A moment bootstrap for the t–J model on the Tasaki square lattice at n = 8/9

Spin-½ electrons move on an infinite two-dimensional lattice with sites A, B and C in each cell, and the operators c are projected so that no site is doubly occupied. Each cell's bonds, with the far end's cell offset in brackets, are of two types:
  α (base): A–A(1,0), A–A(0,1), with t = −1, J = 0.3
  β (teeth): A–B, A–C, B–A(1,0), C–A(0,1), with t = −0.7, J = 0.15
Coordination numbers are 8 for A, and 2 for B and C.

  H = Σ_bonds [−t T_ij + J(S_i·S_j − (1/4) n_i n_j)],

with T_ij = Σ_σ (c†_iσ c_jσ + h.c.), n_i = n_i↑ + n_i↓ and S_i the spin at i. There are n = 8/9 electrons per site, or 8/3 per cell, and e is the ground-state energy per site. Which families of operators raise the lower bound on e most?

Bounds on e are rounded outwards (lower ones down, upper ones up). Gaps and percentages come from the rounded bounds.

For any operators O_a, the matrix ⟨O_a† O_b⟩ is positive semidefinite. The expectation values (moments) of a ground state averaged over the symmetries of H obey this. So the least energy of all symmetric moments that do, and that have the given density, is a lower bound, which a sum of squares certifies. Sites are named by position, so B10 is site B of cell (1,0). The equations of motion
  [c↑(A11), H] = [c↑(A01) + c↑(A10) + c↑(A12) + c↑(A21)] + 0.7 [c↑(B01) + c↑(C10) + c↑(B11) + c↑(C11)] − 0.075 [n(A01) + n(A10) + n(A12) + n(A21)] c↑(A11) + 0.15([S(A01) + S(A10) + S(A12) + S(A21)]·σ c(A11))↑ − 0.5 n(A11) [c↑(A01) + c↑(A10) + c↑(A12) + c↑(A21)] + (S(A11)·σ [c(A01) + c(A10) + c(A12) + c(A21)])↑ − 0.0375 [n(B01) + n(C10) + n(B11) + n(C11)] c↑(A11) + 0.075([S(B01) + S(C10) + S(B11) + S(C11)]·σ c(A11))↑ − 0.35 n(A11) [c↑(B01) + c↑(C10) + c↑(B11) + c↑(C11)] + 0.7(S(A11)·σ [c(B01) + c(C10) + c(B11) + c(C11)])↑,
  [c↑(B00), H] = 0.7 [c↑(A00) + c↑(A10)] − 0.0375 [n(A00) + n(A10)] c↑(B00) + 0.075([S(A00) + S(A10)]·σ c(B00))↑ − 0.35 n(B00) [c↑(A00) + c↑(A10)] + 0.7(S(B00)·σ [c(A00) + c(A10)])↑
suggest which O to try, with σ the Pauli matrices.

Positive density matrices on single bonds, kept throughout, give e ≥ −0.7658. At that optimum the amplitudes g = ⟨c†_i↑ c_j↑⟩ around site A have Σg² = 4 × 0.1278² + 4 × 0.0498² ≈ 0.075, within Pauli's limit ⟨n↑⟩(1 − ⟨n↑⟩) = 0.372 × 0.628 ≈ 0.234. Operators are taken from windows: those of radius 0 to 4, counted in bonds, around the site B00 hold 1, 3, 15, 41 and 79 sites. Taking as O every c_i and c†_i in the largest window gives −0.7632. That optimum has Σg² = 4 × 0.1175² + 4 × 0.0538² ≈ 0.067. The site is empty, spin up or spin down with probabilities 0.235, 0.3825 and 0.3825, and Cauchy–Schwarz limits Σg² to 0.235 × 0.3825 ≈ 0.090. With windows of radius 0, 1, 2, 3 and 4 this bound is −0.7658, −0.7658, −0.7658, −0.7655 and −0.7632.

Upper bounds come from trial states. Uncorrelated sites, filled at random, have energy −32/405. A Fermi sea with one fixed spin direction on each site (a net spin of 0.44 per site) gives e ≤ −0.3584. Separate strips holding 8/9 of the bonds, in matrix-product states of bond dimension 120, give e ≤ −0.4069. A gap is the distance from a lower bound to −0.4069, relative to the energy −32/405 + 0.4069 ≈ 0.3279 gained over the uncorrelated sites.

Each round now tries every remaining family and keeps the best. One-site operators fill the window of radius 2, and the others that of radius 1, which has 3 bonds. Here a pair i, j is a bond; a triple i, j, k is any three connected sites; ñ_i = n_i − 2/3. Adjoints and all spin components are included. The 5-site ρ is the density matrix of the sites A00 B00 A01 A10 A11. A ground state also has ⟨[H, O]⟩ = 0, which is tried for number-conserving O of low degree whose equation needs no new moments. Each entry is the rise of the rounded lower bound, in percent of the distance 0.3563 from −0.7632 to the upper bound, and 0 stands for anything under 0.05.
family | new moments at first | round 1 | round 2 | round 3
{n_i, S_i, c†_i c_j} | 58 | 41.4 | 0.3 | 0.4
c_i c_j | 4 | 0 | 0.3 | 0
ñ_i c_j | 133 | 2.3 | 0.3 | 0.1
S_i c_j | 136 | 57.4 | kept | kept
S_i S_j | 2 | 13.4 | 0 | 0
ñ_i ñ_j | 1 | 0 | 0 | 0
c†_i c_j c_k | 139 | 0 | 0.3 | 0.1
ñ_i ñ_j c_k | 70 | 1.9 | 0.3 | 0.1
c_i c_j c_k | 3 | 0 | 0 | 0
5-site ρ | 285 | 55.9 | 0.4 | kept
⟨[H, O]⟩ = 0 | 0 | no equations | no equations | no equations
Most of what 5-site ρ offered in round 1 is also supplied by S_i c_j. Most of what {n_i, S_i, c†_i c_j} offered in round 1 is also supplied by S_i c_j.

In the ladder each row adds to those above it. The last columns are some uncertified means at one optimum. Sums and limits use their unrounded values.
added | moments | largest matrix | seconds for this solve alone | lower bound | gap | T_ij on α | S_i·S_j on α | n_i n_j on α | T_ij on β | S_i·S_j on β | Σg² | its Cauchy–Schwarz limit
bonds only | 8 | 2 | <0.1 | −0.7658 | 109% | −0.511 | −0.367 | 0.489 | −0.199 | −0.529 | 0.075 | 0.095
c_i | 91 | 79 | 0.2 | −0.7632 | 109% | −0.470 | −0.398 | 0.530 | −0.215 | −0.537 | 0.067 | 0.090
S_i c_j | 227 | 85 | 0.4 | −0.5586 | 46% | −0.412 | −0.071 | 0.533 | −0.204 | −0.084 | 0.053 | 0.090
5-site ρ | 498 | 85 | 0.8 | −0.5571 | 46% | −0.405 | −0.075 | 0.536 | −0.211 | −0.064 | 0.052 | 0.089
{n_i, S_i, c†_i c_j} | 535 | 85 | 1 | −0.5555 | 45% | −0.411 | −0.086 | 0.531 | −0.201 | −0.073 | 0.052 | 0.091
all the others at once | 857 | 100 | 1 | −0.5523 | 44% | −0.431 | −0.082 | 0.499 | −0.187 | −0.072 | 0.055 | 0.095
A spin with eight neighbours has Σ_j S_i·S_j ≥ −2.5. In the row 'c_i', site A holds a spin with probability 0.765, which allows −1.913, yet the sum is −3.738. The later rows respect this to 0.01 at that site.

From the bound −0.5555 after round 3, leaving out c_i costs 0.0061; S_i c_j costs 0.0060; 5-site ρ costs 0.0022; {n_i, S_i, c†_i c_j} costs 0.0016.

The gap 0.1454 of the best bound splits among the terms of H by the difference of their uncertified means:
term | coefficient per site | mean in the bound | in the best trial state | part of the gap
T_ij on α bonds | 2/3 | −0.431 | −0.260 | 0.114
S_i·S_j on α bonds | 0.2 | −0.082 | −0.085 | −0.001
n_i n_j on α bonds | −0.05 | 0.499 | 0.552 | −0.003
T_ij on β bonds | 14/15 | −0.187 | −0.162 | 0.023
S_i·S_j on β bonds | 0.2 | −0.072 | −0.014 | 0.012
n_i n_j on β bonds | −0.05 | 0.705 | 0.714 | −0.0005

Result: −0.5523 ≤ e ≤ −0.4069, a gap of 44%. The best mean-field energy found, −0.3584, is too high by 0.0485 to 0.1939.